Eight strictly correlated electrons in a dome-shaped dot

In the continuous plane, eight electrons have a density ρ ∝ (1 − r²/4) for r < 2. Pairs at distance d repel with w = 1/d. V is the least mean repulsion of any plan, a joint distribution of the 8 positions with density ρ.

Bounds on V and on integrals are rounded outwards (lower ones down, upper ones up), and percentages come from the printed numbers unless stated otherwise. The tangent's constant term is rounded down.

For a closed-form bound, project each position stereographically to a unit vector X in three dimensions, with r = 0.97 on the equator. Then 1/d = cc′/|X − X′| for c² = 1.94/(0.9409 + r²). By its tangent in |X − X′|² near 1.5², 1/|X − X′| is at least 0.7037 + 0.2963 X·X′. The pair sums are squares of Σc and ΣcX less self-terms, and a mean square is at least the squared mean. With ∫ρc ≥ 7.892, ∫ρc² ≤ 8.138 and |∫ρcX| ≥ 0.58, this gives V ≥ ½[0.7037(7.892² − 8.138) + 0.2963(0.58² − 8.138)] ≥ 17.8.

Upper bounds. The mean number N(r) within r is 1, 2, … at r = 0.508, 0.732, 0.915, 1.08, 1.25, 1.41, 1.61. Cut ρ into 1600 thin annuli of equal weight, deal them into 200 equally likely configurations, optimize each one's angles and rotate it at random. Placing electrons at N(r) = t, 1 + t, 2 + t, … for 0 < t < 1 gives V ≤ 19.5355, the zigzag t, 2 − t, 2 + t, 4 − t, 4 + t, … gives 19.4543, and annealing the deal gives 19.4342 (4 s).

Lower bounds. Suppose w ≥ g = u(r) + u(r′) + Σ_{l≤L} K_l(r, r′) cos lθ at all radii and mutual angles θ, where each kernel K_l is positive semidefinite. Summed over all pairs and self-pairs, its term is a sum of squared multipole moments, which average at least those of ρ (zero for l > 0). So V ≥ 7∫ρu + ½∬ρρK₀ − ½Σ∫ρK_l(r, r). A semidefinite program finds g in 18 radial splines, and interval arithmetic checks it everywhere, lowering it slightly where needed. Gaps to the best plan are relative to its repulsion:
L | unknowns | V ≥ | gap | time | g at r = r′ = 1.1
0 | 171 | 14.3213 | 26% | 4 s | 0.455
1 | 342 | 17.9126 | 7.8% | 5 s | 0.638 + 0.256 cos θ
2 | 513 | 19.0233 | 2.1% | 5 s | 0.740 + 0.397 cos θ + 0.111 cos 2θ
3 | 684 | 19.3513 | 0.43% | 6 s | 0.803 + 0.490 cos θ + 0.180 cos 2θ + 0.050 cos 3θ
4 | 855 | 19.4147 | 0.10% | 8 s | 0.838 + 0.545 cos θ + 0.224 cos 2θ + 0.081 cos 3θ + 0.019 cos 4θ
6 | 1197 | 19.4168 | 0.090% | 10 s | 0.840 + 0.549 cos θ + 0.226 cos 2θ + 0.082 cos 3θ + 0.020 cos 4θ
Terms of g under 0.0005 in size are left out.

So 19.4168 ≤ V ≤ 19.4342. What follows is uncertified. In the best plan, multipole fluctuations account for 8% of the unrounded gap (l = 0), 15% (l = 1), 7% (l = 2), 5% (l = 3), 4% (l = 4) and 3% (l = 6). The rest is any other l, w − g on the plan's pairs, and discretization.

The bound's derivative approximates the Kantorovich potential v = δV/δρ; a trap −v would balance the repulsion. The last three columns are averages over the best plan, for an electron at r and for the count within r:
r | N(r) | ρ | v − v(1.8) | r² × outward force | distance to nearest neighbour | count's variance
0.22 | 0.19 | 1.3 | 3.29 | 0.03 | 0.89 | 0.15
0.39 | 0.60 | 1.2 | 3.13 | 0.18 | 0.94 | 0.24
0.6 | 1.38 | 1.2 | 2.82 | 0.65 | 0.98 | 0.25
0.75 | 2.09 | 1.1 | 2.52 | 1.31 | 0.92 | 0.27
0.89 | 2.85 | 1.0 | 2.18 | 1.99 | 0.95 | 0.55
1 | 3.50 | 0.95 | 1.90 | 2.60 | 1.0 | 0.55
1.1 | 4.11 | 0.89 | 1.64 | 3.24 | 0.98 | 0.19
1.3 | 5.33 | 0.74 | 1.11 | 4.33 | 1.0 | 1.40
1.4 | 5.92 | 0.65 | 0.864 | 4.74 | 1.1 | 0.72
1.5 | 6.47 | 0.56 | 0.627 | 5.10 | 1.1 | 0.31
1.7 | 7.38 | 0.35 | 0.197 | 5.69 | 1.2 | 0.30
1.8 | 7.71 | 0.24 | 0 | 6.10 | 1.2 | 0.21

How closely the rounded series for g follow w at r = r′ = 1.1 (rounded and not yet lowered, they can slightly exceed it):
θ | w | L = 1 | L = 2 | L = 4 | L = 6
15° | 3.482 | 0.885 | 1.220 | 1.625 | 1.634
30° | 1.756 | 0.860 | 1.139 | 1.412 | 1.418
45° | 1.188 | 0.819 | 1.021 | 1.147 | 1.150
60° | 0.909 | 0.766 | 0.883 | 0.908 | 0.910
75° | 0.747 | 0.704 | 0.747 | 0.737 | 0.738
90° | 0.643 | 0.638 | 0.629 | 0.633 | 0.634
105° | 0.573 | 0.572 | 0.541 | 0.570 | 0.570
120° | 0.525 | 0.510 | 0.486 | 0.525 | 0.525
150° | 0.471 | 0.416 | 0.452 | 0.469 | 0.468
180° | 0.455 | 0.382 | 0.454 | 0.455 | 0.455

Each program's dual is a relaxed pair distribution. In any plan 8 + 2⟨Σ_{i<j} cos lθ⟩ is a mean square, but these distributions need to keep it nonnegative only for l ≤ L:
l | L = 1 | L = 2 | L = 4 | L = 6 | plan
1 | 0.3 | 0.2 | 0.04 | 0.04 | 0.03
2 | −42 | 1.6 | 1.6 | 1.7 | 1.9
3 | 29 | −31 | 1.7 | 1.8 | 0.7
4 | 44 | 34 | 0.5 | 0.5 | 1.5
5 | −19 | 9 | 1.9 | 4 | 1.7
6 | −13 | 32 | 24 | 23 | 23

Some of the plan's configurations, as radii and angles from the outermost, with their repulsion before rounding:
1.9 at 0°, 1.2 at 168°, 1.2 at 283°, 1.1 at 111°, 1.1 at 226°, 0.99 at 52°, 0.71 at 340°, 0.16 at 165°: repulsion 19.8
1.7 at 0°, 1.7 at 81°, 1.2 at 252°, 1.2 at 187°, 0.89 at 313°, 0.86 at 127°, 0.69 at 39°, 0.28 at 223°: repulsion 19.2
1.8 at 0°, 1.5 at 179°, 1.1 at 117°, 1.1 at 294°, 1.0 at 237°, 1.0 at 59°, 0.55 at 352°, 0.36 at 170°: repulsion 19.6
1.7 at 0°, 1.5 at 75°, 1.4 at 249°, 1.3 at 179°, 0.92 at 308°, 0.78 at 124°, 0.58 at 30°, 0.42 at 224°: repulsion 19.3
1.6 at 0°, 1.5 at 113°, 1.4 at 288°, 1.4 at 184°, 0.94 at 56°, 0.79 at 237°, 0.50 at 333°, 0.48 at 138°: repulsion 19.4